Four spin-½ fermions in a box with a barrier, in one dimension

Four spin-½ fermions (ħ = m = 1) move in the continuum between hard walls at x = ±6, in the potential v(x) = 2χ[0.5, 1.5], where χ is 1 on its interval and 0 elsewhere. They have the Rydberg-dressed repulsion w(r) = 2/[1 + r⁶]. E is the lowest singlet, and E′ the lowest triplet.

Bounds, including those on one-particle levels, are rounded outwards (lower ones down, upper ones up). Gaps come from the printed numbers.

The lowest one-particle levels are:
orbital | free wavenumber | energy to first order in v | certified at least
1 | (1/12)π | 0.034 + 0.309 | 0.099
2 | (1/6)π | 0.137 + 0.087 | 0.195
3 | (1/4)π | 0.308 + 0.167 | 0.399
4 | (1/3)π | 0.548 + 0.236 | 0.763
5 | (5/12)π | 0.857 + 0.060 | 0.909
6 | (1/2)π | 1.234 + 0.273 | 1.532
7 | (7/12)π | 1.679 + 0.091 | 1.772
Dropping w gives E ≥ 2 × 0.099 + 2 × 0.195 = 0.588.

A preliminary trial state gives E ≤ 1.68. Bazley's inequality w ≥ P[P(w + c)⁻¹P]⁻¹P − c holds for any projection P and shift c > 0. If P keeps the orbital products with energy under the cutoff 1.68 + 6c, all others stay at or above 1.68, and a finite matrix gives the bound. Projected singly, the pairs in the orbitals (1,1,2,2), even or odd under exchange, would trade means for harmonic means:
pair | number | ⟨w⟩ | 1/⟨1/(w + 0.05)⟩ − 0.05
(1,1) even | 1 | 0.829 | 0.097
(1,2) odd | 3 | 0.0138 − 0.0121 ≈ 0.0017 | 0.0005
(1,2) even | 1 | 0.0138 + 0.0121 ≈ 0.0259 | 0.0014
(2,2) even | 1 | 1.083 | 0.187
First order is about 0.588 + 0.829 + 3 × 0.0017 + 0.0259 + 1.083 ≈ 2.531. The cutoff 1.98 keeps 29 singlets and gives 1.166. The best trial state's main configurations in the first eight orbitals have these uncertified weights.
orbitals | energy | in that matrix's lowest state | in the best trial state
(1,1,2,2) | 2 × 0.099 + 2 × 0.195 = 0.588 | 0.7495 | 0.4884
(2,2,3,3) | 2 × 0.195 + 2 × 0.399 = 1.188 | 0.0583 | 0.1623
(1,1,4,4) | 2 × 0.099 + 2 × 0.763 = 1.724 | 0.0428 | 0.0902
(1,2,2,5) | 0.099 + 2 × 0.195 + 0.909 = 1.398 | 0.0160 | 0.0610
(3,3,4,4) | 2 × 0.399 + 2 × 0.763 = 2.324 | left out | 0.0328
(1,1,2,7) | 2 × 0.099 + 0.195 + 1.772 = 2.165 | left out | 0.0273
(1,1,2,6) | 2 × 0.099 + 0.195 + 1.532 = 1.925 | 0.0018 | 0.0219
all others | – | 0.1316 | 0.1161

Rayleigh–Ritz gives upper bounds, and gaps are relative to w's effect, 1.05.
c | cutoff | states | lower | upper | gap | time
0.05 | 1.98 | 29 | 1.16 | 1.89 | 70% | 40 ms
0.2 | 2.88 | 78 | 1.48 | 1.68 | 19% | 50 ms
0.5 | 4.68 | 261 | 1.603 | 1.636 | 3.1% | 90 ms
1 | 7.68 | 838 | 1.620 | 1.633 | 1.2% | 0.39 s
At the fixed cutoff 4.68, c = 0.025 gives 1.498, c = 0.25 gives 1.588, c = 0.5 gives 1.603 and c = 0.55 gives only the omitted states' 4.68 − 6 × 0.55 = 1.38. Altogether 1.620 ≤ E ≤ 1.633.

The same method encloses the other states.
state | bound without w | main orbitals and weight | lower | upper | minus E
lowest triplet | 0.792 | (1,2,2,3), 70% | 1.653 | 1.667 | [0.020, 0.047]
lowest quintet | 1.456 | (1,2,3,4), 93% | 1.7736 | 1.7753 | [0.1406, 0.1553]
The ratio of the quintet's excitation energy to the triplet's lies in [2.9, 7.8].

Other repulsions give:
w | E | E′ − E (≥ 0 by Lieb–Mattis)
0.2/[1 + r⁶] | [0.77368, 0.77416] | [0.16784, 0.17012]
0.5/[1 + r⁶] | [1.0043, 1.0064] | [0.1293, 0.1390]
1/[1 + r⁶] | [1.284, 1.296] | [0.074, 0.101]
3/[1 + r⁶] | [1.791, 1.818] | [0, 0.043]